Exactly solvable pieces for the SU(4) Heisenberg model on the frustrated bilayer Lieb lattice, J = (1, 1, 1, 1)

SU(4) spins, each with four colours, sit on the infinite frustrated bilayer Lieb lattice. Its 2D cell has six sites (A1, A2, B1 to B4), and B1(0,−1) is B1 shifted by (0,−1) cells. Each cell's 19 bonds form four symmetry classes:
class 1, J₁ = 1: A1–B1, A1–B1(0,−1), A1–B4, A1–B4(−1,0), A2–B2, A2–B2(0,−1), A2–B3, A2–B3(−1,0) (in a layer, making separate nets)
class 2, J₂ = 1: A1–A2 (rungs, making dimers)
class 3, J₃ = 1: B1–B2, B3–B4 (rungs, making dimers)
class 4, J₄ = 1: A1–B2, A1–B2(0,−1), A1–B3, A1–B3(−1,0), A2–B1, A2–B1(0,−1), A2–B4, A2–B4(−1,0) (diagonals between the layers, making separate nets)
H = Σ J Pᵢⱼ counts each bond once, and Pᵢⱼ swaps two sites' colours. Bound the ground-state energy per site, e.

Decimal bounds are rounded outwards (lower ones down, upper ones up). Gaps and percentages come from the printed numbers.

Let pₖ be the mean of ⟨P⟩ over class k. The classes have 4/3, 1/6, 1/3 and 4/3 bonds per site, so e = (4/3)p₁ + (1/6)p₂ + (1/3)p₃ + (4/3)p₄. An operator inequality on a small piece, averaged over its symmetry copies, constrains p₁, p₂, p₃ and p₄ in any state. Minimizing e under such constraints gives a lower bound. A piece's sites are numbered as listed. The sum C of all swaps within a set equals Σ (column − row) over the boxes of its Young diagram, which has at most four rows, and subsets' diagrams combine by the Littlewood–Richardson rule. Diagrams are given by row lengths, in the order of the C terms.

Single bonds allow −1 ≤ p₁, p₂, p₃, p₄ ≤ 1, so e ≥ −19/6, with the optimum p = (−1, −1, −1, −1).

Stars.
(a) On the eight-arm star {A1, B1, B2, B3, B4, B1(0,−1), B2(0,−1), B3(−1,0), B4(−1,0)}, P₁₂+P₁₃+P₁₄+P₁₅+P₁₆+P₁₇+P₁₈+P₁₉ = C(1…9) − C(2…9) has minimum −3, at [3,3,2,1] [3,3,2] (C = −3, 0), [4,2,2,1] [4,2,2] (C = −1, 2), [4,3,1,1] [4,3,1] (C = 1, 4) and others, and next −2. Its bonds 1–2, 1–5, 1–6, 1–9 (class 1) and 1–3, 1–4, 1–7, 1–8 (class 4) give 4p₁ + 4p₄ ≥ −3, which the last optimum's −8 violates.
(b) On the nine-arm star {A1, A2, B1, B2, B3, B4, B1(0,−1), B2(0,−1), B3(−1,0), B4(−1,0)}, P₁₂+P₁₃+P₁₄+P₁₅+P₁₆+P₁₇+P₁₈+P₁₉+P₁,₁₀ = C(1…10) − C(2…10) has minimum −3, at [3³,1] [3³] (C = −3, 0), [4,3,2,1] [4,3,2] (C = 0, 3), [4,4,1,1] [4,4,1] (C = 3, 6) and others, and next −2. Its bonds 1–3, 1–6, 1–7, 1–10 (class 1), 1–2 (class 2) and 1–4, 1–5, 1–8, 1–9 (class 4) give 4p₁ + p₂ + 4p₄ ≥ −3, which the last optimum's −9 violates.
By p₃ ≥ −1, (a) and (b), e = (1/3)p₃ + (1/6)(4p₁ + 4p₄) + (1/6)(4p₁ + p₂ + 4p₄) ≥ −1/3 − 1/2 − 1/2 = −4/3, now at p = (0, 0, −1, −3/4).

Simplices gain nothing, as p = (0, 0, −1, −3/4) still satisfies all 3 inequalities kept for these pieces, which aren't listed here.

Complete multipartite pieces.
(c) On the complete bipartite graph of 2 + 8 sites {A1, A2, B1, B2, B3, B4, B1(0,−1), B2(0,−1), B3(−1,0), B4(−1,0)}, the sum of the 16 swaps = C(1…10) − C(3…10) − C(1,2) has minimum −6, at [3,3,2,2] [3,3,2] [2] (C = −5, 0, 1) and [4,2³] [4,2,2] [2] (C = −3, 2, 1), and next −5, for example at [4,3,2,1] [4,3,1] [2] (C = 0, 4, 1). Its eight class-1 and eight class-4 bonds give 8p₁ + 8p₄ ≥ −6, which the last optimum's −6 just meets.
They gain nothing, as p = (0, 0, −1, −3/4) still satisfies all 3 inequalities kept for these pieces. The others are p₂ + p₃ + 2p₄ ≥ −4, from equal weights on the square {A1, B1, A2, B2} (opposite corners first); and 2p₁ + p₂ + p₃ ≥ −4, from equal weights on the square {A1, B2, A2, B1} (opposite corners first).

Pieces with weighted inner bonds gain nothing, as p = (−1/6, 0, −1, −7/12) has the same energy and satisfies the earlier ones and all 175 inequalities kept for these pieces, which aren't listed here.

Trial states give upper bounds.
A group of n sites, antisymmetrized in n colours, has P = −1 inside. Between groups of n and m sites with s colours in common, ⟨P⟩ = s/(nm).
Colour {A1, B1(0,−1), B2(0,−1)} with 1,2,3, {A2, B3(−1,0), B4(−1,0)} with 2,3,4, {B1, B2, A1(0,1)} with 1,3,4 and {B3, B4, A2(1,0)} with 1,2,4, and repeat by (1,1) and (1,−1). Then p₁ = (4 × (−1) + 12 × 2/9)/16 = −1/12, p₂ = 2/9, p₃ = −1 and p₄ = (4 × (−1) + 12 × 2/9)/16 = −1/12, so e ≤ −14/27 < −0.5185.
Colour {A1, A2, B3, B4} with 1,2,3,4 and {B1, B2} with 1,2, and repeat in every cell. Then p₁ = (2 × (−1) + 6 × 1/4)/8 = −1/16, p₂ = −1, p₃ = −1 and p₄ = (2 × (−1) + 6 × 1/4)/8 = −1/16, so e ≤ −2/3 < −0.6666.
Random colours have e = 19/24, and the second state gains 35/24 on that.

Each row keeps the pieces above it, except in the last column. Gaps run from the exact fractions above to the −2/3 of the second state, relative to that gain.
pieces added | inequalities kept for these pieces (the strongest for each left side) | e ≥ | gap | e ≥ from these and single bonds
single bonds | 8 | −3.1667 | 171% | −3.1667
stars | 27 | −1.3334 | 46% | −1.3334
simplices | 3 | −1.3334 | 46% | −3.1667
complete multipartite pieces | 3 | −1.3334 | 46% | −1.5000
pieces with weighted inner bonds | 175 | −1.3334 | 46% | −1.8334
The last column also rests on:
  4p₁ + p₂ + 12p₄ ≥ −9, from weights 3 (2–3, 2–4, 2–5, 2–6) and 1 (1–2, 1–3, 1–4, 1–5, 1–6) on the 6-site piece {A1, A2, B1, B4, B1(0,−1), B4(−1,0)}
  12p₁ + p₂ + 4p₄ ≥ −9, from weights 3 (2–3, 2–4, 2–5, 2–6) and 1 (1–2, 1–3, 1–4, 1–5, 1–6) on the 6-site piece {A1, A2, B2, B3, B2(0,−1), B3(−1,0)}
  for complete multipartite pieces, e = (1/6)p₂ + (1/3)p₃ + (1/6)(8p₁ + 8p₄) ≥ −1/6 − 1/3 − 1 = −3/2
  for pieces with weighted inner bonds, e = (1/3)p₃ + (1/12)(4p₁ + p₂ + 12p₄) + (1/12)(12p₁ + p₂ + 4p₄) ≥ −1/3 − 3/4 − 3/4 = −11/6
Of the inequalities kept in all rows together, 201 aren't printed above, as no bound in the table needs them.

So −1.3334 ≤ e ≤ −0.6666. The second state leaves slack 0 in p₃ ≥ −1, 5/2 in (a) and 3/2 in (b). Multiplied by 1/3, 1/6 and 1/6, that is 0%, 62.5% and 37.5% of the gap of 2/3. With e ≤ −2/3, single bonds and the lettered inequalities force p₁ ≤ 0.875; p₄ ≤ 0.875.

With unweighted pieces alone, the bound depends on the number of colours as follows:
colours | inequalities that decide | e ≥
2 | 4p₁ + 4p₄ ≥ −1 (eight-arm star); p₁ + p₂ + p₄ ≥ 0 (triangle); p₁ + p₃ + p₄ ≥ 0 (triangle) | −5/24
3 | 2p₁ + p₃ + 2p₄ ≥ −2 (five-arm star); 4p₁ + p₂ + 4p₄ ≥ −2 (nine-arm star) | −1
4 | p₃ ≥ −1 (bond); 4p₁ + 4p₄ ≥ −3 (eight-arm star); 4p₁ + p₂ + 4p₄ ≥ −3 (nine-arm star) | −4/3
5 | p₃ ≥ −1 (bond); 4p₁ + 4p₄ ≥ −4 (eight-arm star); 4p₁ + p₂ + 4p₄ ≥ −4 (nine-arm star) | −5/3
6 | p₃ ≥ −1 (bond); 4p₁ + p₂ + 4p₄ ≥ −5 (nine-arm star); 8p₁ + 8p₄ ≥ −8 (complete bipartite graph of 2 + 8 sites) | −11/6
8 | p₃ ≥ −1 (bond); 4p₁ + p₂ + 4p₄ ≥ −7 (nine-arm star); 8p₁ + 8p₄ ≥ −12 (complete bipartite graph of 2 + 8 sites) | −5/2